A moment bootstrap for the t–J model on the two-leg ladder with flux π at n = 1/2

Spin-½ electrons move on an infinite one-dimensional lattice with sites A and B in each cell, and the operators c are projected so that no site is doubly occupied. Each cell's bonds, with the far end's cell offset in brackets, are of two types:
  α: A–A(1), with t = 1, J = 2; B–B(1), with t = −1, J = 2
  β (rungs): A–B, with t = 0.7, J = 0.98
Each site has three bonds.

  H = Σ_bonds [−t T_ij + J(S_i·S_j − (1/4) n_i n_j)],

with T_ij = Σ_σ (c†_iσ c_jσ + h.c.), n_i = n_i↑ + n_i↓ and S_i the spin at i. There are n = 1/2 electrons per site, or 1 per cell, and e is the ground-state energy per site. Which families of operators raise the lower bound on e most?

Bounds on e are rounded outwards (lower ones down, upper ones up), and a tiny safety margin can shift even round values. Gaps and percentages come from the rounded bounds.

For any operators O_a, the matrix ⟨O_a† O_b⟩ is positive semidefinite. The expectation values (moments) of a ground state averaged over the symmetries of H obey this. So the least energy of all symmetric moments that do, and that have the given density, is a lower bound, which a sum of squares certifies. Symmetries may change signs of c, so within a type a hopping on a bond of opposite t counts with a minus sign. Sites are named by position, so B1 is site B of cell 1. The equation of motion
  [c↑(A1), H] = −[c↑(A0) + c↑(A2)] − 0.7 c↑(B1) − 0.5 [n(A0) + n(A2)] c↑(A1) + ([S(A0) + S(A2)]·σ c(A1))↑ + 0.5 n(A1) [c↑(A0) + c↑(A2)] − (S(A1)·σ [c(A0) + c(A2)])↑ − 0.245 n(B1) c↑(A1) + 0.49(S(B1)·σ c(A1))↑ + 0.35 n(A1) c↑(B1) − 0.7(S(A1)·σ c(B1))↑
suggests which O to try, with σ the Pauli matrices.

Positive density matrices on single bonds, kept throughout, give e ≥ −1.3501. At that optimum the amplitudes g = ⟨c†_i↑ c_j↑⟩ around a site have Σg² = 2 × 0.043² + 0.250² ≈ 0.066, within Pauli's limit ⟨n↑⟩(1 − ⟨n↑⟩) = 0.250 × 0.750 ≈ 0.188. Operators are taken from windows: those of radius 0 to 7, counted in bonds, around the sites A0 A1 hold 2, 6, 10, 14, 18, 22, 26 and 30 sites. Taking as O every c_i and c†_i in the largest window gains nothing at this precision. That optimum has Σg² = 2 × 0.0001² + 0.250² ≈ 0.063. The site is empty, spin up or spin down with probabilities 0.500, 0.250 and 0.250, and Cauchy–Schwarz limits Σg² to 0.500 × 0.250 ≈ 0.125.

Upper bounds come from trial states. Uncorrelated sites, filled at random, have energy −249/1600. A Fermi sea with one fixed spin direction on each site (a net spin of 0.25 per site) gives e ≤ −0.7501. Matrix-product states of bond dimension 16, 40 and 100 give e ≤ −0.9492, −0.9703 and −0.9776. A gap is the distance from a lower bound to −0.9776, relative to the energy −249/1600 + 0.9776 ≈ 0.8220 gained over the uncorrelated sites.

Each round now tries every remaining family and keeps the best. One-site operators fill the window of radius 3, and the others that of radius 2, which has 12 bonds. Here a pair i, j is a bond; a triple i, j, k is any three connected sites; l is two bonds from i; ñ_i = n_i − 2/3. Adjoints and all spin components are included. The 4-site ρ is the density matrix of the sites A0 B0 A1 B1. A ground state also has ⟨[H, O]⟩ = 0, which is tried for number-conserving O of low degree whose equation needs no new moments. Trials above a size limit were skipped. Each entry is the rise of the rounded lower bound, in percent of the distance 0.3725 from −1.3501 to the upper bound, and 0 stands for anything under 0.05.
family | new moments at first | round 1 | round 2 | round 3 | round 4 | round 5 | round 6
{n_i, S_i, c†_i c_j} | 108 | 27.6 | 7.0 | 0 | 0 | 0 | 0
c_i c_j | 30 | 0 | 0 | 0 | 0 | 0 | 0
ñ_i c_j | 90 | 5.4 | 11.0 | kept | kept | kept | kept
S_i c_j | 125 | 66.7 | kept | kept | kept | kept | kept
S_i S_j | 40 | 0 | 0 | 0 | 0 | 0 | 0
c†_i c_j c_k | 1190 | 9.2 | not tried | not tried | not tried | not tried | not tried
c_i c_j c_k | 209 | 0 | 0 | 1.5 | 0.5 | 0.8 | kept
c†_i c_l | 76 | 0 | 0 | 0 | 0 | 0 | 0
c_i c_l | 46 | 0 | 0 | 0 | 0 | 0 | 0
ñ_i c_l | 125 | 0 | 0.3 | 1.6 | 1.9 | kept | kept
S_i c_l | 182 | 0 | 4.9 | 3.4 | kept | kept | kept
4-site ρ | 34 | 59.9 | 8.3 | 1.6 | 1.0 | 0.3 | 0.4
⟨[H, O]⟩ = 0 | 0 | no equations | no equations | 0.1 | 0.3 | 0.2 | 0.2
Once S_i c_j is in, the gain from ñ_i c_j grows from 5.4% to 11.0%. Once S_i c_j is in, the gain from S_i c_l grows from 0% to 4.9%. Most of what 4-site ρ offered in round 1 is also supplied by S_i c_j. Most of what {n_i, S_i, c†_i c_j} offered in round 1 is also supplied by S_i c_j.

In the ladder each row adds to those above it. The last columns are some uncertified means at one optimum. Sums and limits use their unrounded values.
added | moments | largest matrix | seconds for this solve alone | lower bound | gap | T_ij on α | S_i·S_j on α | n_i n_j on α | T_ij on β | S_i·S_j on β | Σg² | its Cauchy–Schwarz limit
bonds only | 7 | 2 | <0.1 | −1.3501 | 45% | 0.173 | −0.310 | 0.414 | 1.000 | 0.000 | 0.066 | 0.125
c_i | 28 | 30 | <0.1 | −1.3501 | 45% | 0.001 | −0.375 | 0.500 | 1.000 | 0.000 | 0.063 | 0.125
S_i c_j | 153 | 54 | 0.1 | −1.1015 | 15% | 0.495 | −0.140 | 0.249 | 0.365 | −0.077 | 0.039 | 0.125
ñ_i c_j | 299 | 78 | 0.3 | −1.0606 | 10% | 0.527 | −0.124 | 0.209 | 0.366 | −0.055 | 0.043 | 0.125
S_i c_l | 647 | 106 | 1 | −1.0478 | 8.5% | 0.541 | −0.117 | 0.200 | 0.352 | −0.046 | 0.044 | 0.125
ñ_i c_l | 954 | 134 | 2 | −1.0406 | 7.7% | 0.538 | −0.118 | 0.202 | 0.337 | −0.043 | 0.043 | 0.125
c_i c_j c_k | 1103 | 134 | 2 | −1.0378 | 7.3% | 0.533 | −0.119 | 0.205 | 0.335 | −0.042 | 0.043 | 0.125
4-site ρ | 1116 | 134 | 2 | −1.0363 | 7.1% | 0.539 | −0.117 | 0.203 | 0.327 | −0.041 | 0.043 | 0.125
A spin with three neighbours has Σ_j S_i·S_j ≥ −1.25. In the row 'c_i', a site holds a spin with probability 0.500, which allows −0.625, yet the sum is −0.750. The later rows respect this to 0.01.

From the bound −1.0363 after round 6, leaving out S_i c_j costs 0.0784; c_i costs 0.0478; ñ_i c_j costs 0.0180; S_i c_l costs 0.0098; ñ_i c_l costs 0.0064; c_i c_j c_k costs 0.0030; 4-site ρ costs 0.0015.

The gap 0.0587 of the best bound splits among the terms of H by the difference of their uncertified means (each T as on the first bond of its type):
term | coefficient per site | mean in the bound | in the best trial state | part of the gap
T_ij on α bonds | −1 | 0.539 | 0.550 | −0.011
S_i·S_j on α bonds | 2 | −0.117 | −0.102 | 0.030
n_i n_j on α bonds | −0.5 | 0.203 | 0.197 | 0.003
T_ij on β bonds | −0.35 | 0.327 | 0.243 | 0.029
S_i·S_j on β bonds | 0.49 | −0.041 | −0.021 | 0.010
n_i n_j on β bonds | −0.1225 | 0.223 | 0.237 | −0.002

Result: −1.0363 ≤ e ≤ −0.9776, a gap of 7.1%. The best mean-field energy found, −0.7501, is too high by 0.2275 to 0.2862.